Contact forces on a line: energy bounds for AABBC with masses 1 : 2 : 1

Particles on a continuous line, at zero total momentum, have H = Σpᵢ²/2mᵢ − Σgᵢⱼ δ(xᵢ − xⱼ), with ħ = 1, masses m_A = 1, m_B = 2 and m_C = 1, and couplings g_AA = 3, g_AB = 2, g_AC = 1, g_BB = 2 and g_BC = 4. Like particles are bosons. Bound the bottom E of the spectrum of AABBC, and test its stability.

Bounds given as decimals are rounded outwards (lower ones down, upper ones up), and decimal values of ε down. Percentages come from the printed numbers.

Pairs. If the kinetic energy is shared out as Σaᵢⱼpᵢⱼ², with pᵢⱼ conjugate to xᵢ − xⱼ, each attractive pair contributes at least −g²/4a. With μ the reduced mass, the naive a = 1/(8μ) drops the pairs' overall motion, and Hall and Post's a = (mᵢ + mⱼ)/(2μΣm) does not. Their optimized version also mixes spectators' momenta into each pᵢⱼ (particles are numbered alphabetically). Percentages are gaps to the best upper bound, relative to its size.
The attractive pairs AA, AB, AC, BB and BC get a = (1/4, 3/16, 1/4, 1/8, 3/16) and E ≥ −9 + 4 × (−16/3) + 2 × (−1) − 8 + 2 × (−64/3) = −83 (128%), or a = (2/7, 9/28, 2/7, 2/7, 9/28) and E ≥ −63/8 + 4 × (−28/9) + 2 × (−7/8) − 7/2 + 2 × (−112/9) = −1211/24 (39%). With p₁₂ = (p₁ − p₂)/2, p₁₃ = (p₁ − p₃)/2 − (5/38)p₂ − (15/76)p₄ − (1/4)p₅, p₁₅ = (p₁ − p₅)/2 − (1/30)p₂ − (2/15)(p₃ + p₄), p₃₄ = (p₃ − p₄)/2 and p₃₅ = (p₃ − p₅)/2 + (7/52)(p₁ + p₂) + (3/52)p₄, the shares can be a = (0.47262, 0.27775, 0.14799, 0.21299, 0.47344), rounded down, and E ≥ −44.14 (21%).

Orderings. Cut space into the orderings of the particles, and split each contact's g into shares y and y′ for the two orderings that meet there. In one ordering, give the particles numbers u that step up by y from left to right. Completing the squares |∂ᵢΨ + 2mᵢuᵢΨ|², with Σmu shifted to 0, absorbs those shares and leaves the energy ε = −2[Σmu² − (Σmu)²/Σm], so E ≥ min ε. One choice is y = g/2. Another is Barta's, 2mᵢuᵢ = −∂ᵢ ln ψ for ψ = exp(−Σκᵢⱼ|xᵢ − xⱼ|) with κ = μg, and then ε is ψ's local energy. Mirror images are counted together.
Here κ = 3/2 (AA), 4/3 (AB), 1/2 (AC), 2 (BB) and 8/3 (BC).
ordering | ε for y = g/2 | 2mu from ψ | its ε
AABBC | −251/7 | −14/3, −5/3, −2, 2, 19/3 | −103/3
AABCB | −521/7 | −14/3, −5/3, −2, 1, 22/3 | −245/9
AACBB | −311/7 | −14/3, −5/3, −13/3, 10/3, 22/3 | −341/9
ABABC | −236/7 | −14/3, −14/3, 1, 2, 19/3 | −341/9
ABACB | −258/7 | −14/3, −14/3, 1, 1, 22/3 | −277/9
ABBAC | −125/7 | −14/3, −14/3, −2/3, 11/3, 19/3 | −389/9
ABBCA | −227/7 | −14/3, −14/3, −2/3, 16/3, 14/3 | −374/9
ABCAB | −40 | −14/3, −14/3, 0, 2, 22/3 | −286/9
ABCBA | −68 | −14/3, −14/3, 0, 14/3, 14/3 | −98/3
ACABB | −117/7 | −14/3, −16/3, −2/3, 10/3, 22/3 | −374/9
ACBAB | −269/7 | −14/3, −16/3, 2/3, 2, 22/3 | −122/3
BAABC | −356/7 | −22/3, −2, 1, 2, 19/3 | −37
BAACB | −383/7 | −22/3, −2, 1, 1, 22/3 | −269/9
BABAC | −159/7 | −22/3, −2, −2/3, 11/3, 19/3 | −127/3
BACAB | −19 | −22/3, −2, 0, 2, 22/3 | −278/9
BBAAC | −215/7 | −22/3, −10/3, 2/3, 11/3, 19/3 | −389/9
Halving is limited by AABCB, where u = (0, 3/2, 5/2, 9/2, 13/2) and E ≥ −2[239/2 − 24²/7] = −521/7 (105%). Barta's choice is limited by ABBAC, and gives E ≥ −389/9 (19%).

Best shares. Maximizing min ε, with y + y′ ≥ g at each contact, is a convex problem, whose solution is rounded here. The last column compares its multipliers with the orderings' probabilities in the best one-term trial state, each rounded so that they add up to 1.
ordering | y | ε | probability
AABBC | 1.5, 0.583, 1, 2.577 | −36.53 | 0.107 / 0.112
AABCB | 1.5, 0.45, 1.343, 1.423 | −36.50 | 0.079 / 0.090
AACBB | 1.5, −0.885, 2.657, 1 | −36.53 | 0.075 / 0.079
ABABC | 1.212, 1.417, 0.358, 2.404 | −36.50 | 0.081 / 0.079
ABACB | 1.124, 1.55, 0.24, 1.596 | −36.52 | 0.058 / 0.063
ABBAC | 1.188, 1, 1.642, 1.325 | −36.53 | 0.078 / 0.072
ABBCA | 1.036, 1, 2.629, −0.325 | −36.51 | 0.104 / 0.094
ABCAB | 0.994, 1.556, 0.76, 1.053 | −36.53 | 0.056 / 0.058
ABCBA | 0.947, 1.371, 1.371, 0.947 | −36.53 | 0.048 / 0.047
ACABB | −0.005, 1.885, 1.192, 1 | −36.51 | 0.055 / 0.055
ACBAB | −0.124, 2.444, 0.808, 0.964 | −36.53 | 0.062 / 0.058
BAABC | 0.788, 1.5, 0.289, 2.28 | −36.53 | 0.051 / 0.049
BAACB | 0.876, 1.5, −0.008, 1.72 | −36.51 | 0.036 / 0.039
BABAC | 0.812, 0.969, 1.711, 1.124 | −36.50 | 0.049 / 0.045
BACAB | 1.006, 1.008, 1.008, 1.006 | −36.52 | 0.016 / 0.018
BBAAC | 1, 1.031, 1.5, 1.005 | −36.52 | 0.045 / 0.042
So E ≥ −36.53, and with six decimals in y, E ≥ −36.52 (0.36%, 0.1 s).

Upper bounds. The state exp(−Σ c × gap between neighbours) is continuous if each rate c depends only on the two groups that the gap separates, and an ordering then has weight Π1/c, as does its mirror image.
Barta's ψ has c = 14/3 (A|ABBC), 22/3 (B|AABC), 19/3 (C|AABB), 19/3 (AA|BBC), 28/3 (AB|ABC), 10 (AC|ABB), 32/3 (BB|AAC) and 25/3 (BC|AAB), and the weighted mean of its ε gives E ≤ −36.17. Rates (4.7, 7.6, 6.1, 6.7, 9.5, 9.6, 10, 8.8) give −36.30, and a sum of six such terms gives −36.39 (9.2 s).

Result. The same method bounds the fragments, whose energies are the break-up thresholds. For the whole cluster, −36.52 ≤ E ≤ −36.39. The thresholds obey E(ABBC) ≥ −23.51, E(BBC) + E(AA) ≥ −19.12, E(AABB) ≥ −15.97 and E(AABC) ≥ −15.13, and the rest are no lower than the last, so AABBC is stable by at least 12.